Building a superpotential for a cored logarithmic potential, one function at a time

In the continuum in three dimensions, H = −∇² + V(r) (ħ = 1, mass ½), with V(r) = 50 ln(1 + r²). Bound the lowest level E with ℓ = 0 and with ℓ = 1 by factorizing H. Errors are relative to the kinetic energy.

Bounds are rounded outwards (lower ones down, upper ones up). Errors come from the printed numbers, unless stated otherwise.

For ℓ = 0 and any φ(r), let A = d/dr − 1/r + φ. On reduced radial functions H = A†A + L, where L = V + φ′ + 2φ/r − φ², so E ≥ inf L (Barta), as A†A ≥ 0. If the solution of Au = 0 has a finite norm and energy, it gives the upper bound ⟨L⟩. Maximizing inf L is a convex problem. Of 27 candidate terms, each step adds the one that does best and can be rounded and proved in interval arithmetic, with near ties going to the shorter formula. A few of the others, picked by rank, are compared with it, using unrounded and uncertified optima. The tables give each step's bounds, L at a few radii, and the time to round and prove the lower bound. Errors are measured from the middle of the node count's interval.

1. Alone, r/(4 + r²) leaves an error of 1.3%. Using r e^(−0.25r²) instead would make it 1.3 times as large, and using r e^(−0.5r) instead would make it 7.8 times as large. With φ = 26r/(4 + r²), L = 50 ln(1 + r²) + 78/(4 + r²) − 728r²/(4 + r²)² ≥ 19.43, tightest at r ≈ 0.47. Here u = r (4 + r²)⁻¹³.
2. Adding r/√(4 + r²) removes 63% of the error. That gain would be 56% as large with r e^(−0.25r²), under 1% with 1/√r and under 1% with a constant. With φ = 19r/(4 + r²) + 3.505r/√(4 + r²), L = 50 ln(1 + r²) + 10.515/√(4 + r²) + 57/(4 + r²) − 12.285025r²/(4 + r²) − 136.695r²/(4 + r²)^(3/2) − 399r²/(4 + r²)² ≥ 19.506, tightest at r ≈ 0 and 0.63. Here u = r (4 + r²)^(−19/2) exp(−3.505√(4 + r²)).
3. Adding r e^(−4r²) removes 85% of the error. That gain would be 93% as large with r/√(0.25 + r²), 51% with e^(−0.5r) and 30% with 1/r. With φ = 12.3r/(4 + r²) + 6.7r/√(4 + r²) + 0.095r e^(−4r²), L = 50 ln(1 + r²) + 20.1/√(4 + r²) + 36.9/(4 + r²) − 44.89r²/(4 + r²) − 171.52r²/(4 + r²)^(3/2) − 175.89r²/(4 + r²)² + 0.285e^(−4r²) − 0.76r²e^(−4r²) − 1.273r²e^(−4r²)/√(4 + r²) − 2.337r²e^(−4r²)/(4 + r²) − 0.009025r²e^(−8r²) ≥ 19.5439, tightest at r ≈ 0.35 and 0.76.
4. Adding r e^(−0.25r²) removes 73% of the error. That gain would be 44% as large with r/(0.25 + r²). With φ = 30.7r/(4 + r²) + 4.9r/√(4 + r²) + 0.053r e^(−4r²) − 3.66062r e^(−0.25r²), φ′ = −30.7(2 + r)(r − 2)/(4 + r²)² + 19.6/(4 + r²)^(3/2) + 0.053(1 − 8r²)e^(−4r²) + 1.83031(r² − 2)e^(−0.25r²) and L ≥ 19.5488, tightest at r ≈ 0.31 and 0.73.
5. Adding r/(0.25 + r²) removes 39% of the error. That gain would be 98% as large with r/√(0.25 + r²). With φ = 30.3r/(4 + r²) + 4.99r/√(4 + r²) + 0.07r e^(−4r²) − 3.6018r e^(−0.25r²) − 0.00541r/(0.25 + r²), φ′ = −30.3(2 + r)(r − 2)/(4 + r²)² + 19.96/(4 + r²)^(3/2) + 0.07(1 − 8r²)e^(−4r²) + 1.8009(r² − 2)e^(−0.25r²) + 0.02164(1 + 2r)(2r − 1)/(1 + 4r²)² and L ≥ 19.5495, tightest at r ≈ 0.38 and 0.77.

A validated node count gives 19.55059546 < E < 19.55059547, with a kinetic energy near 9.03.
step | lower | error | upper | error | L(0.08) | L(0.25) | L(0.44) | L(0.67) | L(1) | time
1 | 19.43 | 1.3% | 19.5564 | 0.064% | 19.50 | 19.47 | 19.43 | 19.56 | 21.14 | 20 ms
2 | 19.506 | 0.49% | 19.55136 | 0.0085% | 19.512 | 19.536 | 19.534 | 19.509 | 20.116 | 50 ms
3 | 19.5439 | 0.074% | 19.550649 | 0.00059% | 19.5579 | 19.5467 | 19.5457 | 19.5466 | 19.6438 | 0.1 s
4 | 19.5488 | 0.020% | 19.5505976 | 0.000024% | 19.5516 | 19.5492 | 19.5497 | 19.5493 | 19.5790 | 0.2 s
5 | 19.5495 | 0.012% | 19.5505966 | 0.000013% | 19.5499 | 19.5501 | 19.5497 | 19.5502 | 19.5683 | 0.3 s

Refitting without one term multiplies the final unrounded error by 6.7 (r/(4 + r²)), 32 (r/√(4 + r²)), 4.3 (r e^(−4r²)), 4.4 (r e^(−0.25r²)) and 1.7 (r/(0.25 + r²)). At step 4 the dual optimum (uncertified), the lowest-energy distribution that these terms can't rule out, puts probabilities 0.6896, 0.3101 and 0.0003 at r ≈ 0.339, 0.738 and 2.30. Its ⟨r⟩ ≈ 0.463 and ⟨V⟩ ≈ 10.5 compare with the true 0.458 and 10.5.

For ℓ = 1, L = V + φ′ + 4φ/r − φ².

1. Alone, r/(4 + r²) leaves an error of 1.8%. Using r e^(−0.25r²) instead would make it 1.5 times as large, and using r/√(1 + r²) instead would make it 3.4 times as large. With φ = 25.3r/(4 + r²), L = 50 ln(1 + r²) + 126.5/(4 + r²) − 690.69r²/(4 + r²)² ≥ 31.3, tightest at r ≈ 0.63. Here u = r² (4 + r²)^(−12.65).
2. Adding r/√(4 + r²) removes 64% of the error. That gain would be 82% as large with r e^(−r²). With φ = 17r/(4 + r²) + 4.09r/√(4 + r²), L = 50 ln(1 + r²) + 20.45/√(4 + r²) + 85/(4 + r²) − 16.7281r²/(4 + r²) − 143.15r²/(4 + r²)^(3/2) − 323r²/(4 + r²)² ≥ 31.465, tightest at r ≈ 0.75. Here u = r² (4 + r²)^(−17/2) exp(−4.09√(4 + r²)).
3. Adding r/√(1 + r²) removes 97% of the error. That gain would be 98% as large with r/(1 + r²). With φ = −2r/(4 + r²) + 9.6r/√(4 + r²) + 2.0149r/√(1 + r²), L = 50 ln(1 + r²) + 10.0745/√(1 + r²) + 48/√(4 + r²) − 4.05982201r²/(1 + r²) − 38.68608r²/√(4 + 5r² + r⁴) − 10/(4 + r²) − 92.16r²/(4 + r²) − 2.0149r²/(1 + r²)^(3/2) + 8.0596r²/((4 + r²)√(1 + r²)) + 28.8r²/(4 + r²)^(3/2) ≥ 31.5546, tightest at r ≈ 0.48 and 0.95.

A validated node count gives 31.5572345 < E < 31.5572346, with a kinetic energy near 14.1.
step | lower | error | upper | error | L(0.2) | L(0.41) | L(0.62) | L(0.85) | L(1) | time
1 | 31.3 | 1.8% | 31.576 | 0.13% | 31.58 | 31.44 | 31.30 | 31.60 | 32.33 | 20 ms
2 | 31.465 | 0.65% | 31.5595 | 0.016% | 31.513 | 31.551 | 31.497 | 31.497 | 31.734 | 50 ms
3 | 31.5546 | 0.019% | 31.5572381 | 0.000025% | 31.5661 | 31.5553 | 31.5562 | 31.5560 | 31.5552 | 0.1 s

At step 3 the dual optimum (uncertified), the lowest-energy distribution that these terms can't rule out, puts probabilities 0.677 and 0.323 at r ≈ 0.495 and 0.927. Its ⟨r⟩ ≈ 0.635 and ⟨V⟩ ≈ 17.4 compare with the true 0.631 and 17.4.

These factorizations alone put the excitation energy between 12.0040 and 12.0078.